Onsager's bound for Ho²¹⁺

In atomic units and in the continuum, 46 electrons around a fixed charge 67 have H = Σ (pᵢ²/2 − 67/rᵢ) + Σ 1/rᵢⱼ, with 1035 pairs. Bound the lowest energy E.

Final and intermediate bounds are rounded outwards (lower ones down, upper ones up), with their coefficients rounded in the safe direction. Gaps and percentages come from the printed numbers.

1. Bare shells. The repulsion is positive and can be dropped. The levels −4489/(2n²), with 2n² places each, fill as 2, 8, 18, 18, so E ≥ −(4489/2)·(2 + 8/4 + 18/9 + 18/16) = −255873/16 ≥ −15993.

2. Screened shells. Let v = δ/(e^(δr) − 1). Lowering the centrifugal 1/r² to v² + δv makes −67v solvable (Eckart), with levels −(67/n − nδ/2)²/2 for all ℓ < n. Once n²δ ≥ 134 a level counts as 0, which is higher. Their filled sum is at least
S = −(67 − δ/2)² − 4(67/2 − δ)² − 9(67/3 − 3δ/2)² − 9(67/4 − 2δ)² = −255873/16 + 1541δ − 121δ²/2.
A cloud with potential Q(1/r − v) turns p²/2 − 67/r into Q/67 of the screened operator plus 1 − Q/67 of the bare one, and each is filled separately.

3. Onsager's inequality. The kernel (1 − e^(−μr))/r < 1/r is positive definite, and completing its square about a potential u(r)/r with u(0) = 0 gives Σ 1/rᵢⱼ ≥ Σ u(rᵢ)/rᵢ − ½∫(u′² + u″²/μ²)dr − 23μ. For u = Q(1 − rv) the integral term is Q²(δ + δ³/(5μ²))(15 − π²)/36, and (15 − π²)/36 < 1/7. The best μ/δ is near (2Q²/805)^(1/3). Here and below, the rows show the best Q from a scan of integers, and a few others.
Q = 23, μ = 1.1δ: E ≥ (23/67)S − (44/67)·15993 − (529/7 + 529/(35·1.1²) + 46·1.1/2)δ ≥ −15993 + 415.6δ − 20.77δ², at least −13914 for δ = 10.
Q = 34, μ = 1.4δ: E ≥ (34/67)S − (33/67)·15993 − (1156/7 + 1156/(35·1.4²) + 46·1.4/2)δ ≥ −15993 + 567.8δ − 30.71δ², at least −13369 for δ = 9.2.
Q = 46, μ = 1.7δ: E ≥ (46/67)S − (21/67)·15993 − (2116/7 + 2116/(35·1.7²) + 46·1.7/2)δ ≥ −15993 + 695.6δ − 41.54δ², at least −13082 for δ = 8.4.
Q = 52, μ = 1.9δ: E ≥ (52/67)S − (15/67)·15993 − (2704/7 + 2704/(35·1.9²) + 46·1.9/2)δ ≥ −15993 + 744.6δ − 46.96δ², at least −13042 for δ = 7.9.

4. A trial state. For this bound, take the filling 1s² 2p⁶ 2s² 3d¹⁰ 3s² 3p⁶ 4f¹⁴ 4s² 4p², which needn't be the atom's own. Average over determinants and drop exchange. By Newton's theorem each pair repels by at most ⟨1/r⟩ of its later member, so each subshell sees a point charge Z* and can be hydrogenic. Within a nodeless one there is a further factor 1 − C(4n, 2n)/16ⁿ, at most 5/8 for 1s, 0.73 for 2p, 0.78 for 3d and 0.81 for 4f. Some combination of hydrogenic 2p, 3p and 4p is orthogonal to the 2p and 3p already chosen, and serves as 4p with energy at most −Z*²/32; likewise for 2s, 3s, 3p and 4s.
1s²: Z* = 67 − 5/16 = 66.6875, energy −2·66.6875²/2 ≤ −4447
2p⁶: Z* = 67 − 2 − 2.5·0.73 = 63.175, energy −6·63.175²/8 ≤ −2993
2s²: Z* = 67 − 8 − 0.5 = 58.5, energy −2·58.5²/8 ≤ −855
3d¹⁰: Z* = 67 − 10 − 4.5·0.78 = 53.49, energy −10·53.49²/18 ≤ −1589
3s²: Z* = 67 − 20 − 0.5 = 46.5, energy −2·46.5²/18 ≤ −240
3p⁶: Z* = 67 − 22 − 2.5 = 42.5, energy −6·42.5²/18 ≤ −602
4f¹⁴: Z* = 67 − 28 − 6.5·0.81 = 33.735, energy −14·33.735²/32 ≤ −497
4s²: Z* = 67 − 42 − 0.5 = 24.5, energy −2·24.5²/32 ≤ −37
4p²: Z* = 67 − 44 − 0.5 = 22.5, energy −2·22.5²/32 ≤ −31
The sum gives E ≤ −11291.

Result: −13042 ≤ E ≤ −11291. Relative to the trial state's total binding, 11291, the gaps are 41.6% (no repulsion) and 15.5% (Onsager). Screening with Q = 52 closes 62.8% of the first gap.

Uncertified slack: at Q = 52 and δ = 7.9 the true one-particle levels are 1s² −2045.2, 2s² −379.9, 2p⁶ −375.9, 3s² −97.7, 3p⁶ −94.2, 3d¹⁰ −86.9, 4s² −26.5, 4p⁶ −24.3, 4d¹⁰ −19.6. They sum to about −9130, against (52/67)S − (15/67)·15993 ≈ −9474, so step 2 loses 344. A numerical mean field with exchange gives −11901, which is 610 below the trial bound. That leaves 797 of the gap 1751 to Onsager's step and that estimate's own error.

Second case. Onsager's bound for Tm²³⁺. 46 electrons around a fixed charge 69 have H = Σ (pᵢ²/2 − 69/rᵢ) + Σ 1/rᵢⱼ, with 1035 pairs.

1. Bare shells. The levels −4761/(2n²), with 2n² places each, fill as 2, 8, 18, 18, so E ≥ −(4761/2)·(2 + 8/4 + 18/9 + 18/16) = −271377/16 ≥ −16962.

2. Screened shells. Their filled sum is at least
S = −(69 − δ/2)² − 4(69/2 − δ)² − 9(23 − 3δ/2)² − 9(69/4 − 2δ)² = −271377/16 + 1587δ − 121δ²/2.

3. Onsager's inequality. The kernel (1 − e^(−μr))/r < 1/r is positive definite, and completing its square about a potential u(r)/r with u(0) = 0 gives Σ 1/rᵢⱼ ≥ Σ u(rᵢ)/rᵢ − ½∫(u′² + u″²/μ²)dr − 23μ. The best μ/δ is near (2Q²/805)^(1/3).
Q = 23, μ = 1.1δ: E ≥ (1/3)S − (2/3)·16962 − (529/7 + 529/(35·1.1²) + 46·1.1/2)δ ≥ −16962 + 415.6δ − 20.17δ², at least −14823 for δ = 10.
Q = 34, μ = 1.4δ: E ≥ (34/69)S − (35/69)·16962 − (1156/7 + 1156/(35·1.4²) + 46·1.4/2)δ ≥ −16962 + 567.8δ − 29.82δ², at least −14260 for δ = 9.5.
Q = 46, μ = 1.7δ: E ≥ (2/3)S − (1/3)·16962 − (2116/7 + 2116/(35·1.7²) + 46·1.7/2)δ ≥ −16962 + 695.6δ − 40.34δ², at least −13964 for δ = 8.6.
Q = 52, μ = 1.9δ: E ≥ (52/69)S − (17/69)·16962 − (2704/7 + 2704/(35·1.9²) + 46·1.9/2)δ ≥ −16962 + 744.6δ − 45.60δ², at least −13923 for δ = 8.2.

4. A trial state.
1s²: Z* = 69 − 5/16 = 68.6875, energy −2·68.6875²/2 ≤ −4717
2p⁶: Z* = 69 − 2 − 2.5·0.73 = 65.175, energy −6·65.175²/8 ≤ −3185
2s²: Z* = 69 − 8 − 0.5 = 60.5, energy −2·60.5²/8 ≤ −915
3d¹⁰: Z* = 69 − 10 − 4.5·0.78 = 55.49, energy −10·55.49²/18 ≤ −1710
3s²: Z* = 69 − 20 − 0.5 = 48.5, energy −2·48.5²/18 ≤ −261
3p⁶: Z* = 69 − 22 − 2.5 = 44.5, energy −6·44.5²/18 ≤ −660
4f¹⁴: Z* = 69 − 28 − 6.5·0.81 = 35.735, energy −14·35.735²/32 ≤ −558
4s²: Z* = 69 − 42 − 0.5 = 26.5, energy −2·26.5²/32 ≤ −43
4p²: Z* = 69 − 44 − 0.5 = 24.5, energy −2·24.5²/32 ≤ −37
The sum gives E ≤ −12086.

Result: −13923 ≤ E ≤ −12086. Relative to the trial state's total binding, 12086, the gaps are 40.3% (no repulsion) and 15.2% (Onsager). Screening with Q = 52 closes 62.3% of the first gap.

Uncertified slack: at Q = 52 and δ = 8.2 the true one-particle levels are 1s² −2173.6, 2s² −407.2, 2p⁶ −403.1, 3s² −107.4, 3p⁶ −103.7, 3d¹⁰ −96.1, 4s² −31.0, 4p⁶ −28.6, 4d¹⁰ −23.6. They sum to about −9848, against (52/69)S − (17/69)·16962 ≈ −10220, so step 2 loses 372. A numerical mean field with exchange gives −12728, which is 642 below the trial bound. That leaves 823 of the gap 1837 to Onsager's step and that estimate's own error.

Rescaling step 1 shows that a state with kinetic energy T has a nuclear attraction of at most 2√(16962T). In the state of energy E, T = −E ≥ 12086 by the virial theorem, and the repulsion is the attraction less 2T. That falls with T here, so ⟨Σ 1/rᵢⱼ⟩ ≤ 2√(16962·12086) − 2·12086 ≤ 4470.